Gap between bands −2 and −1 of a Dirac cone in a centred rectangular superlattice with plane group cm

In the infinite plane, H = σ·p + U + mσz with p = −i∇ and

U = 0.8 C₂
m = 0.3 − 1.5 C₁
C₁ = cos x cos y
C₂ = sin 2y

The coordinates are the phases of the reciprocal basis vectors b₁ and b₂, the second anticlockwise of the first, and energies are in units of ħ|b₁| times the cone's velocity. Reciprocal vectors G = (h, j) have integer entries with h + j even, and |G|² = h² + 2j². Number the bands in order as …, −1, 1, …, continuing from the bare cones. Bound Δ = min E₋₁(k) − max E₋₂(k).

Bounds, including those on ‖W‖ and |k| below, are rounded outwards (lower ones down, upper ones up). Percentages and bounds on Δ come from the printed numbers.

Subdivision bounds the two entries of W = U + mσz: −1.7 ≤ 0.3 − 1.5 C₁ + 0.8 C₂ ≤ 2.3 and −2.3 ≤ −0.3 + 1.5 C₁ + 0.8 C₂ ≤ 1.7. So ‖W‖ ≤ 2.3.

H has no lowest level, so a truncated matrix A gives no bound by itself. In the window |E| < 1.8, and for |k| ≤ 1.061, an omitted wave keeps a margin d = |G| − 1.061 − 2.3 − 1.8. If every d is positive, the omitted block of H − E has an inverse between ±1/d, even while W is being switched on. So by the Schur complement, with N states kept, bands −2 and −1 lie between levels N/2 − 1 and N/2 of A − R and the same levels of A + R, where R = Σ W|p⟩⟨p|W/d over the omitted states. A bound counts only if it falls inside the window. Where a coarse search puts the edges:

states | least d | E₋₂ at (1, 0), in A | certified | E₋₁ at (1, 0), in A | certified
18 | (√11 − 1.061) − 4.1 ≈ −1.84 | −0.9350 | no bound | −0.8082 | no bound
46 | (√24 − 1.061) − 4.1 ≈ −0.26 | −0.9341 | no bound | −0.8108 | no bound
86 | (√43 − 1.061) − 4.1 ≈ 1.40 | −0.93242 | [−0.93267, −0.93215] | −0.80976 | [−0.81008, −0.80944]
166 | (√75 − 1.061) − 4.1 ≈ 3.50 | −0.93236 | [−0.93237, −0.93235] | −0.80968 | [−0.80969, −0.80967]

In A, E₋₂ is too low with 18, 46 or 86 states, and E₋₁ is too low with 46 or 86 states and too high with 18 states. The lattice's symmetries, with the spin turned to match and time reversed for each reflection, leave 1/2 of the zone, a polygon with corners (1, 0), (−1, 0), (1, 1/4), (0, 3/4) and (−1, 1/4).

k | bare cones | E₋₂ | E₋₁
(0, 0) | −1.73, 0 | [−1.482, −1.481] | [−0.212, −0.211]
(1/2, 1/2) | −0.87, −0.87 | [−1.128, −1.127] | [−0.582, −0.581]
(1, 0) | −1.00, −1.00 | [−0.933, −0.932] | [−0.810, −0.809]
(1, 1/4) | −1.06, −1.06 | [−1.015, −1.014] | [−0.738, −0.737]

A is affine in k. On a triangle, the top Ritz value of A + R in the centre's states up to band −2 is convex, and so greatest at a corner. Six triangles give E₋₂ ≤ −0.804:

corners | top Ritz value there
(0, 0), (−1, 0), (0, 1/8) | −1.457, −0.804, −1.419
(0, 1/8), (−1, 0), (−1, 1/4) | −1.320, −0.833, −0.854
(0, 1/8), (0, 3/4), (−1, 1/4) | −1.351, −0.943, −0.836
(1, 0), (0, 0), (0, 1/8) | −0.883, −1.463, −1.424
(1, 0), (0, 3/4), (0, 1/8) | −0.860, −0.899, −1.407
(1, 0), (1, 1/4), (0, 3/4) | −0.859, −0.965, −0.848

For E₋₁, add to A − R a large multiple of the projector on the centre's states up to band −2. By its rank, the least eigenvalue is still at most the level that bounds E₋₁. That is concave, and so least at a corner. Six triangles give E₋₁ ≥ −0.926:

corners | least eigenvalue there
(0, 0), (−1, 0), (0, 1/8) | −0.219, −0.926, −0.263
(0, 1/8), (−1, 0), (−1, 1/4) | −0.308, −0.904, −0.900
(0, 1/8), (0, 3/4), (−1, 1/4) | −0.343, −0.821, −0.883
(1, 0), (0, 0), (0, 1/8) | −0.872, −0.220, −0.265
(1, 0), (0, 3/4), (0, 1/8) | −0.875, −0.867, −0.291
(1, 0), (1, 1/4), (0, 3/4) | −0.879, −0.784, −0.844

Conversely, E₋₂ ≥ −0.92005 at (−61/64, 0) and E₋₁ ≤ −0.81901 at about (−0.961, 0.001), both found by the bisection below, so Δ ≤ 0.10104. The slack is the distance to that, as a share of its size. Now bisect the worst cell repeatedly, each half keeping its parent's bound if that is better.

triangles | max E₋₂ ≤ | min E₋₁ ≥ | Δ ≥ | slack | time
6 + 6 | −0.804 | −0.926 | −0.122 | 221% | 0.5 s
24 + 24 | −0.883 | −0.864 | 0.019 | 81% | 2.3 s
100 + 100 | −0.91994 | −0.81908 | 0.10086 | 0.18% | 10 s

So 0.10086 ≤ Δ ≤ 0.10104. Discarding the cells whose bounds rule them out puts the maximum within 0.023 of (−61/64, 0) and the minimum within 0.046 of (−0.961, 0.001), up to symmetry.